Coupled CH₃ and CD₃ tops in 2,4-dimethyloxazole

In 2,4-dimethyloxazole (SMILES Cc1coc(C)n1), top 1 is a CH₃ on C and top 2 a CD₃ on C, with top 1 nearer to the O atom. Let φᵢ be top i's angle from the potential's minimum, right-handed about the bond that points out to it. With pᵢ = −i∂/∂φᵢ, yᵢ = 1 − cos 3φᵢ and sᵢ = sin 3φᵢ, the model on the torus is, in cm⁻¹,

H = 5.47p₁² + 2.87p₂² − 0.44p₁p₂ + 106y₁ + 205y₂ − y₁y₂ + s₁s₂.

The potential was fitted to MP2/def2-TZVP energies of relaxed structures (rms error 7 cm⁻¹), and the kinetic terms come from the moments of inertia; the rounded numbers define H. Each pᵢ is conserved modulo 3. Let E(σ₁,σ₂) be the lowest level with pᵢ ≡ σᵢ, and bound E(0,0), E(1,0), E(0,1), E(1,1) and E(1,−1) well enough to order them. All claims are about this model, not about experiment.

Bounds, including derived ones and the separated tops' levels, are rounded outwards (lower ones down, upper ones up), unless marked ≈. The percentage comes from the printed numbers.

First separate the tops, using −0.44p₁p₂ ≥ −0.22(p₁² + p₂²), −y₁y₂ ≥ −0.5(y₁² + y₂²) and s₁s₂ ≥ −0.5(s₁² + s₂²), with y² = 2y − s². Then H ≥ h₁ + h₂, with h₁ = 5.25p₁² + 105y₁ and h₂ = 2.65p₂² + 204y₂. Plane waves with a bounded tail give their two lowest levels from below: h₁ has 46.544 and 134.207 for σ = 0, and 46.678 and 131.176 for σ = ±1; h₂ has 47.781 and 140.031 for σ = 0, and 47.782 and 140.028 for σ = ±1. The sum of the two tops' lowest levels bounds a sector's lowest level. The smaller sum with one top excited, β, bounds its next level.

sector | separable bound | β
(0,0) | 94.325 | 181.988
(1,0) | 94.459 | 178.957
(0,1) | 94.326 | 181.989
(1,1) | 94.46 | 178.958
(1,−1) | 94.46 | 178.958

Against the upper bound E(0,0) ≤ 97.3784896 found below, this is 3.05 too low (3.1% of E(0,0), in 400 ms), whereas the product state closest to the last Ritz vector below gives E(0,0) ≤ 97.421, 0.043 higher. Switching on one coupling at a time (uncertified), −0.44p₁p₂ moves the level by −0.034 and leaves a slack of 2.7; −y₁y₂ moves the level by −0.031 and leaves a slack of 0.072; s₁s₂ moves the level by −0.00036 and leaves a slack of 0.27.

In waves with pᵢ = σᵢ + 3kᵢ, the diagonal is the kinetic energy plus 310, and the elements for a step in (p₁, p₂) are −52.5 for ±(3, 0), −102 for ±(0, 3) and −0.5 for ±(3, 3). Keep |kᵢ| ≤ M. The Ritz vector's mean and variance, evaluated exactly, go into Temple's inequality with β. In the table it first beats the separable bound at M = 3, where it is 97.5111 − 69.756/(181.988 − 97.5111) ≈ 96.685 for E(0,0). Differences between sectors are taken before the levels' bounds are rounded.

M | E(0,0) | E(1,0) − E(0,0) | E(0,1) − E(0,0) | E(1,1) − E(1,−1) | time
1 | [25, 124] | [−109, 101] | [−102, 101] | [−116, 117] | 9 ms
2 | [89, 100] | [−12, 11] | [−12, 12] | [−13, 13] | 20 ms
3 | [96.68, 97.52] | [−0.8, 1.0] | [−1.1, 1.0] | [−1.3, 1.3] | 30 ms
4 | [97.352, 97.382] | [0.122, 0.184] | [−0.050, 0.033] | [−0.06, 0.06] | 50 ms
5 | [97.37801, 97.37854] | [0.1530, 0.1541] | [−0.0010, 0.0007] | [−0.0012, 0.0012] | 80 ms
6 | [97.3784851, 97.3784899] | [0.15355, 0.15357] | [0.000098, 0.000116] | [−1.4×10⁻⁵, 1.3×10⁻⁵] | 100 ms
7 | [97.3784895, 97.3784896] | [0.15355, 0.15356] | [0.00010993, 0.00011004] | [−4.5×10⁻⁷, −2.8×10⁻⁷] | 200 ms
8 | [97.3784895, 97.3784896] | [0.15355, 0.15356] | [0.00011000, 0.00011001] | [−3.6898×10⁻⁷, −3.6836×10⁻⁷] | 200 ms
9 | [97.3784895, 97.3784896] | [0.15355, 0.15356] | [0.00011000, 0.00011001] | [−3.6868×10⁻⁷, −3.6866×10⁻⁷] | 200 ms

The sign of E(1,0) − E(0,0) is fixed at M = 4, the sign of E(0,1) − E(0,0) is fixed at M = 6 and the sign of E(1,1) − E(1,−1) is fixed at M = 7. The last row's bounds also put E(1,0) − E(0,1) in [0.15344, 0.15345] and E(1,1) − E(1,0) in [0.00010969, 0.00010970], so the order in 2,4-dimethyloxazole is E(0,0) < E(0,1) < E(1,0) < E(1,1) < E(1,−1). The splitting E(1,0) − E(0,0) is 4.6033 to 4.6037 GHz. For independent tops the splittings would add; here the mean of E(1,±1) departs from that by an amount in [−1.34×10⁻⁷, −1.33×10⁻⁷]. Alone, and uncertified, −0.44p₁p₂ would make E(1,1) − E(1,−1) equal to −3.6×10⁻⁷, and s₁s₂ to −7.0×10⁻¹⁴.

Gaps and ratios use the printed bounds unless stated. Intermediate decimals and uncertified values are each rounded from full precision. The conclusions use the row M = 9.